Cutting a C₂₄H₁₆ non-Kekulé diradical with five hexagons into fragments: lower bounds in the Hubbard model

The molecule is C₂₄H₁₆, with the SMILES [CH2]C1=C2C(=CC3=CC=CC4=CC(C5=CC=CC=C5)=CC2=C43)[CH]C=C1. Its 24 carbons, numbered in that order, have one π orbital each, and the 28 bonds are 1–2–…–18, 19–20–21, 22–23–24, 2–24, 3–20, 4–22, 6–21, 10–21, 12–19 and 13–18. The Hamiltonian is H = −t Σ hᵢⱼ + U Σ nᵢ↑nᵢ↓, where hᵢⱼ = Σσ (c†ᵢσ cⱼσ + h.c.) hops along a bond. Here t = 1 and U = 4, so energies are in units of t.

We bound E₀, the lowest energy of this finite lattice model with 24 π electrons, using interacting pieces of at most six atoms.

Bounds are rounded outwards (lower ones down, upper ones up), unless marked “about”. Gaps and percentages come from the printed numbers.

From above, the best determinant found, with Sᶻ = 1, gives −12.883 and a matrix-product state of bond dimension 300 gives E₀ ≤ −15.495, with a hopping energy of −26.5. For a lower bound, put xᵢ = nᵢ − 1 and qᵢ = xᵢ²/2. Since Σxᵢ = 0, the on-site terms equal 4Σqᵢ. If H is cut into pieces, E₀ is at least the sum of their lowest eigenvalues, each taken over all electron numbers N and spins S (Anderson's bound).

Start with the bonds. Each term is shared equally among those of the 28 pieces that contain it. Like pieces share a row.

piece | how many | N, S | energy ≥
−h₁₂ + 4q₁ + (4/3)q₂ | 1 | 2, 0 | −1.07037
−h₂₃ + (4/3)(q₂ + q₃) | 7 | 2, 0 | −1.44152
−h₂,₂₄ + (4/3)q₂ + 2q₂₄ | 12 | 2, 0 | −1.33334
−h₇₈ + 2(q₇ + q₈) | 8 | 2, 0 | −1.23607

So E₀ ≥ −1.07037 − 7×1.44152 − 12×1.33334 − 8×1.23607 = −37.04965. The pieces' ground states disagree: ⟨q₂⟩ is 0.111 in {1, 2} but 0.171 in {2, 3} (the symmetry-averaged trial state has 0.127). Moving a little of a term to the piece where it contributes the higher energy raises the sum.

The next table tunes the shares, then adds a free-electron piece that spans the whole graph (its minimum is −Σ|one-electron levels|), and then lets overlapping pieces trade terms Sᵢ·Sⱼ, xᵢxⱼ and longer hops that cancel in the sum. A piece that lies inside a larger one is dropped. A linking piece is a bond that those rings miss, with its neighbours if that makes at most six.

pieces | how many | atoms in each | equal | tuned | free piece | trades | gap/hopping energy | seconds
bonds | 28 | 2 | −37.05 | −36.93 | −27.61 | −27.61 | 46% | 3.1
stars (an atom and its neighbours) | 23 | 3–4 | −21.91 | −19.00 | −19.00 | −18.73 | 12% | 5.7
connected triples | 41 | 3 | −24.35 | −22.26 | −21.58 | −21.54 | 23% | 7.7
hexagons with linking pieces | 7 | 4–6 | −19.93 | −18.96 | −18.81 | −18.66 | 12% | 12
connected sets of four | 69 | 4 | −24.15 | −18.52 | −18.52 | −17.93 | 9.2% | 57
bonds with all their neighbours | 27 | 4–6 | −21.38 | −17.91 | −17.91 | −17.24 | 6.6% | 55

For the bonds with all their neighbours, the three steps remove 59%, 0% and 11% of the equal shares' gap. The connected sets of four end above the hexagons with linking pieces, although the latter have up to six atoms. Without the free piece, the tuned bonds do worse than simply dropping U, which gives about −32.74.

Here is a whole certificate on the hexagons with linking pieces, with the shares from the column “free piece” rounded. A piece's slack is its mean in the trial state less its bound.

piece | copies | N, S | energy ≥ | slack
−0.9h₁₂ − 0.8h₂₃ − 0.5h₂,₂₄ + 4q₁ + 4.2q₂ + 0.8q₃ − 0.1q₂₄ | 1 | 3, 1/2 or 5, 1/2 | −1.317 | 0.205
−0.4h₂,₂₄ − 0.2h₃₄ − 0.9h₄,₂₂ − (h₂₂,₂₃ + h₂₃,₂₄) − 0.2q₂ + 0.3q₃ + 1.9q₄ + 4(q₂₂ + q₂₃) + 4.1q₂₄ | 1 | 5, 1/2 or 7, 1/2 | −2.204 | 0.325
−0.6(h₃₄ + h₃,₂₀) − 0.8(h₄₅ + h₅₆) − 0.4(h₆,₂₁ + h₂₀,₂₁) + 2.9q₃ + 2.1q₄ + 4q₅ + 1.9q₆ + 1.8q₂₀ + 1.3q₂₁ | 1 | 6, 0 | −2.265 | 0.791
−0.9h₆₇ − 0.4(h₆,₂₁ + h₁₀,₂₁) − (h₇₈ + h₈₉) − 0.8h₉,₁₀ + 2.1q₆ + 4(q₇ + q₈ + q₉) + 1.8q₁₀ + 1.3q₂₁ | 1 | 6, 0 | −2.859 | 0.506
−0.8(h₁₀,₁₁ + h₁₉,₂₀) − 0.4h₁₀,₂₁ − 0.6(h₁₁,₁₂ + h₁₂,₁₉) − 0.3h₂₀,₂₁ + 2.2(q₁₀ + q₂₀) + 3.9q₁₁ + 0.8q₁₂ + 3.8q₁₉ + 1.4q₂₁ | 1 | 6, 0 | −2.187 | 0.549
−0.4(h₁₁,₁₂ + h₁₂,₁₉) − h₁₂,₁₃ − 0.6(h₁₃,₁₄ + h₁₃,₁₈) + 0.1q₁₁ + 3.2q₁₂ + 4.4q₁₃ + 0.5(q₁₄ + q₁₈) + 0.2q₁₉ | 1 | 6, 0 | −1.814 | 0.309
−0.4(h₁₃,₁₄ + h₁₃,₁₈) − (h₁₄,₁₅ + h₁₅,₁₆ + h₁₆,₁₇ + h₁₇,₁₈) − 0.4q₁₃ + 3.5(q₁₄ + q₁₈) + 4(q₁₅ + q₁₆ + q₁₇) | 1 | 6, 0 | −3.055 | 0.084
−0.1(h₁₂ + h₂,₂₄ + h₄,₂₂ + h₆₇) − 0.2(h₂₃ + h₃₄ + h₄₅ + h₅₆ + h₆,₂₁ + h₉,₁₀ + h₁₀,₁₁ + h₁₀,₂₁ + h₁₉,₂₀) − 0.4h₃,₂₀ − 0.3h₂₀,₂₁ | 1 | free | −3.205 | 0.642

So E₀ ≥ −1.317 − 2.204 − 2.265 − 2.859 − 2.187 − 1.814 − 3.055 − 3.205 = −18.906. The slacks add up to 3.411, which is this certificate's gap, and 23% of that lies in the piece on {3, 4, 5, 6, 20, 21}. The best entry in the table of all the cuts gives −17.24 ≤ E₀ ≤ −15.495.